A one-dimensional mixture of two Bose gases and two Fermi gases with contact repulsion

Spinless particles fill an infinite line, with ħ = 1, total density 1 and pair potentials λc δ(x − x′). We bound the ground-state energy per particle, E, at λ = 0.02, 0.1, 1 and 2.

Species | Density | Mass | c with A | c with B | c with C | c with D
A (boson) | 0.1 | 1 | 4 | 4 | 3 | 1
B (boson) | 0.4 | 2 | 4 | 4 | 4 | 2
C (fermion) | 0.2 | 5 | 3 | 4 | – | 2
D (fermion) | 0.3 | 1 | 1 | 2 | 2 | –

Bounds on E and e(γ) are rounded outwards (lower ones down, upper ones up). Gaps come from the printed numbers.

A Lieb–Liniger gas of density n, inverse mass μ and coupling g has the energy density μn³e(γ)/2, with γ = g/(μn). Here e rises from γ at weak coupling to π²/3, and is enclosed from its integral equation, at the unrounded γ. The lowest state of any symmetry is bosonic, so this is a lower bound for any set of species that share μ and g. Split H into such pieces, where the μ's of those that hold a species add to at most its 1/mass, and the g's of those that hold a pair to at most its λc. The pieces' energies add to a lower bound. Like fermions never meet, so their coupling counts as ∞.

λ | Piece | n | μ | g | γ | e(γ) ≥ | Energy
0.02 | ABCD | 1 | 0.024 | 0.02 | 0.833 | 0.55472 | 0.00666
0.02 | ABC | 0.7 | 0.097 | 0.04 | 0.589 | 0.41941 | 0.00698
0.02 | BCD | 0.9 | 0.022 | 0.02 | 1.01 | 0.64407 | 0.00516
0.02 | A | 0.1 | 0.879 | 0.02 | 0.228 | 0.18480 | 0.00008
0.02 | C | 0.2 | 0.057 | ∞ | ∞ | 3.2898 | 0.00075
0.02 | D | 0.3 | 0.954 | ∞ | ∞ | 3.2898 | 0.04237
So E ≥ 0.0620. Unused coupling: AB 0.02.
0.1 | ABCD | 1 | 0.07 | 0.1 | 1.43 | 0.8327 | 0.0291
0.1 | ABC | 0.7 | 0.072 | 0.12 | 2.38 | 1.175 | 0.0145
0.1 | BCD | 0.9 | 0.058 | 0.1 | 1.92 | 1.020 | 0.0216
0.1 | AB | 0.5 | 0.3 | 0.077 | 0.513 | 0.3741 | 0.0070
0.1 | A | 0.1 | 0.558 | 0.103 | 1.85 | 0.9954 | 0.0003
0.1 | D | 0.3 | 0.872 | ∞ | ∞ | 3.289 | 0.0387
So E ≥ 0.111. Unused coupling: AB 0.103, AC 0.08, BB 0.003, BC 0.08.
1 | ABCD | 1 | 0.165 | 1 | 6.06 | 1.926 | 0.1589
1 | BCD | 0.9 | 0.035 | 0.29 | 9.21 | 2.251 | 0.0287
1 | AB | 0.5 | 0.14 | 2 | 28.6 | 2.875 | 0.0252
1 | BD | 0.7 | 0.156 | 0.709 | 6.49 | 1.982 | 0.0530
1 | A | 0.1 | 0.695 | 1 | 14.4 | 2.547 | 0.0009
1 | B | 0.4 | 0.004 | 0.001 | 0.625 | 0.4402 | 0.0001
1 | D | 0.3 | 0.644 | ∞ | ∞ | 3.289 | 0.0286
So E ≥ 0.295. Unused coupling: AB 1, AC 2, BC 2.71, BD 0.001, CD 0.71.
2 | ABCD | 1 | 0.2 | 1.83 | 9.15 | 2.246 | 0.2246
2 | ABD | 0.8 | 0.035 | 0.168 | 6.00 | 1.918 | 0.0172
2 | BD | 0.7 | 0.265 | 2 | 10.8 | 2.363 | 0.1074
2 | A | 0.1 | 0.765 | 6.002 | 78.5 | 3.128 | 0.0012
2 | D | 0.3 | 0.5 | ∞ | ∞ | 3.289 | 0.0222
So E ≥ 0.372. Unused coupling: AB 6.002, AC 4.17, AD 0.002, BB 4.002, BC 6.17, BD 0.002, CD 2.17.

From above, a group of species shares one Lieb–Liniger wavefunction, with μ averaged over its particles and g over its pairs. Groups that overlap are independent, and add the mean field λc n n′ for each two of their species. Separate domains divide the line; n is then the density inside one, and its energy is weighted by its share.

λ | Group | Domain (share) | n | μ | g | γ | e(γ) ≤ | Energy
0.02 | AB | 1 (1) | 0.5 | 0.6 | 0.08 | 0.267 | 0.2129 | 0.00798
0.02 | C | 1 (1) | 0.2 | 0.2 | ∞ | ∞ | 3.290 | 0.00263
0.02 | D | 1 (1) | 0.3 | 1 | ∞ | ∞ | 3.290 | 0.04442
Mean field adds 0.01540, so E ≤ 0.0705.
0.1 | AB | 1 (1) | 0.5 | 0.6 | 0.4 | 1.33 | 0.7925 | 0.0297
0.1 | C | 1 (1) | 0.2 | 0.2 | ∞ | ∞ | 3.290 | 0.0026
0.1 | D | 1 (1) | 0.3 | 1 | ∞ | ∞ | 3.290 | 0.0444
Mean field adds 0.0770, so E ≤ 0.154.
1 | AB | 1 (0.82) | 25/41 | 0.6 | 4 | 10.9 | 2.373 | 0.1323
1 | D | 1 (0.82) | 15/41 | 1 | ∞ | ∞ | 3.290 | 0.0661
1 | C | 2 (0.18) | 10/9 | 0.2 | ∞ | ∞ | 3.290 | 0.0812
Mean field adds 0.3293, so E ≤ 0.609.
2 | A | 1 (0.45) | 2/9 | 1 | 8 | 36.0 | 2.954 | 0.0073
2 | D | 1 (0.45) | 2/3 | 1 | ∞ | ∞ | 3.290 | 0.2193
2 | B | 2 (0.39) | 40/39 | 0.5 | 8 | 15.6 | 2.595 | 0.2730
2 | C | 3 (0.16) | 1.25 | 0.2 | ∞ | ∞ | 3.290 | 0.1028
Mean field adds 0.1333, so E ≤ 0.736.

Method | λ = 0.02 | λ = 0.1 | λ = 1 | λ = 2
E ≥, pieces of one species (0.03 s per λ) | 0.0521 | 0.064 | 0.092 | 0.096
E ≥, pieces of up to two species (0.1 s) | 0.0563 | 0.089 | 0.222 | 0.269
E ≥, pieces of up to three species (0.1 s) | 0.0608 | 0.106 | 0.289 | 0.364
E ≥, pieces of up to four species (0.1 s) | 0.0620 | 0.111 | 0.295 | 0.372
E ≤, all independent | 0.0708 | 0.158 | 1.023 | 1.957
E ≤, one group | 1.0528 | 1.053 | 1.053 | 1.053
E ≤, all apart | 0.2261 | 0.366 | 0.740 | 0.831
E ≤, best grouping | 0.0705 | 0.154 | 0.609 | 0.736
best gap/upper bound | 12% | 28% | 52% | 49%